A bulk donor with Rashba coupling, in a Zeeman field

In effective atomic units, H = ½p² + (σ_xp_y − σ_yp_x) − ½σ_z − 1/r, with Pauli matrices σ. Enclose E, the lowest level with J_z = L_z + σ_z/2 = 3/2 and odd parity in z, in the 3D continuum.

Bounds, including intermediate ones, are rounded outwards (lower ones down, upper ones up). Gaps and percentages come from the printed numbers.

Without the attraction, H₀ has the lowest band ½p² − √(p_y² + p_x² + 0.5²). At its minimum the spin makes an angle with the field whose cosine is 0.5, and the energy is E₀ = −1²/2 − 0.5²/2 = −0.625.

Absorbing the coupling into a matrix gauge field costs at most (1 + 1)/2, so the diamagnetic inequality in z > 0 gives E ≥ −0.125 − 1 − 0.5 = −1.625. Giving 0.13p² to the attraction puts its lowest level in this sector, n = 3, at −(1/18)/0.26. Then the band of H₀ − 0.13p² starts at −1²/1.48 − 0.74·0.5²/2 ≥ −0.7682. Together, E ≥ −0.9819. From above, the trial function r² e^(−λr) with nℓ, m, spin = 3d, 1, ↑ has ⟨H⟩ = 0.5λ² − (1/3)λ − 0.5, and λ = 0.33 gives E ≤ −0.5555.

To prove E ≥ ε, show that H − ε has no negative eigenvalue. For a share t of the kinetic energy, write H − ε = [t(p² + λ²)/2 − 1/r] + W. The bracket is diagonal in the Sturmians, which are Coulomb functions with the common exponent λ and ⟨1/r⟩ = 1. Its entries are tλn − 1, with n = radial nodes + ℓ + 1, so only the first few are negative. If W ≥ 0, then W ≥ WP(PWP)⁻¹PW for any projector P (Aronszajn), and with P on a few Sturmians that leaves a finite matrix. For one function φ, with w = ⟨s, Wφ⟩ on each Sturmian s, the determinant changes sign, so that one negative eigenvalue is lifted, if ⟨φ, Wφ⟩ + Σw²/(tλn − 1) < 0. Sturmians left out of a table have w = 0.

Take t = 0.23, λ = 1.3 and ε = −0.94. Then the band of H₀ − 0.115p² starts at −1²/1.54 − 0.77·0.5²/2 ≥ −0.74561. That is at least ε + tλ²/2 = −0.74565, so W ≥ 0. For the single Sturmian φ with nℓ, m, spin = 3d, 1, ↑,
  Wφ = [3.003/r + 0.095 + (σ_xp_y − σ_yp_x) − ½σ_z]φ.
The table has each operator's element between s and φ at λ = 1. By scaling, w is their sum with the weights 0.095/1.3 ≈ 0.073077, 1 and −0.5/1.3 ≈ −0.38462, plus 3.003 for s = φ.
s (nℓ, m, spin) | overlap | σ_xp_y − σ_yp_x | σ_z | w | tλn − 1 | w²/(tλn − 1)
3d, 1, ↑ | 3 | 0 | 3 | 2.068 | −0.103 | −41.52
4d, 1, ↑ | −√6/2 | 0 | −√6/2 | 0.3816 | 0.196 | 0.7430
4f, 2, ↓ | 0 | −√6 | 0 | −2.449 | 0.196 | 30.60
The last column and ⟨φ, Wφ⟩ = 2.068 add up to −8.1 < 0. That lifts the bracket's only negative entry, so E ≥ −0.94.

Now P takes all Sturmians with n ≤ N. The upper bound is Rayleigh–Ritz's in the same shells, with its own λ, and both are checked in interval arithmetic.
N | functions | λ | t | lower | upper | gap/binding | seconds, given λ
3 | 1 | 1.3 | 0.23 | −0.94 | −0.55 | 2.5 | 0.009
4 | 3 | 1.2 | 0.2 | −0.870 | −0.702 | 1.1 | 0.009
5 | 6 | 1.2 | 0.18 | −0.842 | −0.734 | 0.68 | 0.009
7 | 15 | 1.2 | 0.15 | −0.803 | −0.772 | 0.20 | 0.009
9 | 28 | 1.2 | 0.138 | −0.7874 | −0.7813 | 0.038 | 0.01
12 | 55 | 1 | 0.163 | −0.78379 | −0.78342 | 0.0023 | 0.02
16 | 105 | 1 | 0.163 | −0.7836058 | −0.7835978 | 5.0e-5 | 0.03
22 | 210 | 1 | 0.16 | −0.783602172 | −0.783602151 | 1.3e-7 | 0.05
The binding energy obeys 0.158602151 ≤ E₀ − E ≤ 0.158602172, and relative gaps use its lower end. The earlier lower bounds fall short of the best upper one by 531% (diamagnetic inequality), 125% (shared kinetic energy) and 98.6% (one-function projection).

Perturbation theory from −1/18 adds −0.5 at first order, and −2 (ℓ = 3) at second order. Its total, −2.56, is below the best lower bound by 1120% of the binding energy.

Keeping only the lowest angular momenta, at N = 16 and the same λ, with t searched afresh:
max ℓ | its weight in ψ at N = 22 (uncertified) | lower | upper
2 | 0.4407 | −0.96 | −0.55
3 | 0.1676 | −0.870 | −0.706
4 | 0.2315 | −0.849 | −0.737
5 | 0.0620 | −0.810 | −0.766
6 | 0.0641 | −0.803 | −0.7741

The best Ritz function's moments (uncertified), with the first trial's in brackets, are ⟨1/r⟩ ≈ 0.258 (0.110), ⟨r⟩ ≈ 4.51 (10.6), ⟨σ_xp_y − σ_yp_x⟩ ≈ −0.804 (0) and ⟨σ_z⟩ ≈ 0.505 (1.00).

Other levels, bounded the same way:
sector | level | lower | upper | level − E ≥ | ≤
J_z = 1/2, even in z | 1 | −1.44303 | −1.44302 | −0.65943 | −0.65941
J_z = −1/2, even in z | 1 | −1.20728 | −1.20721 | −0.42368 | −0.42360
J_z = 3/2, even in z | 1 | −0.99455 | −0.99454 | −0.21095 | −0.21093

The sector's lowest level of H + gσ_z is concave in g, and its slope is the mean ⟨σ_z⟩. So the chords between lower bounds at ±g and E ≤ −0.783602151 enclose that mean.
g | lower at g | lower at −g | mean ≥ | ≤
0.1 | −0.737757181 | −0.838591868 | 0.458 | 0.550
0.01 | −0.778598206 | −0.788697770 | 0.5003 | 0.5096
0.002 | −0.782594033 | −0.784613977 | 0.5040 | 0.5060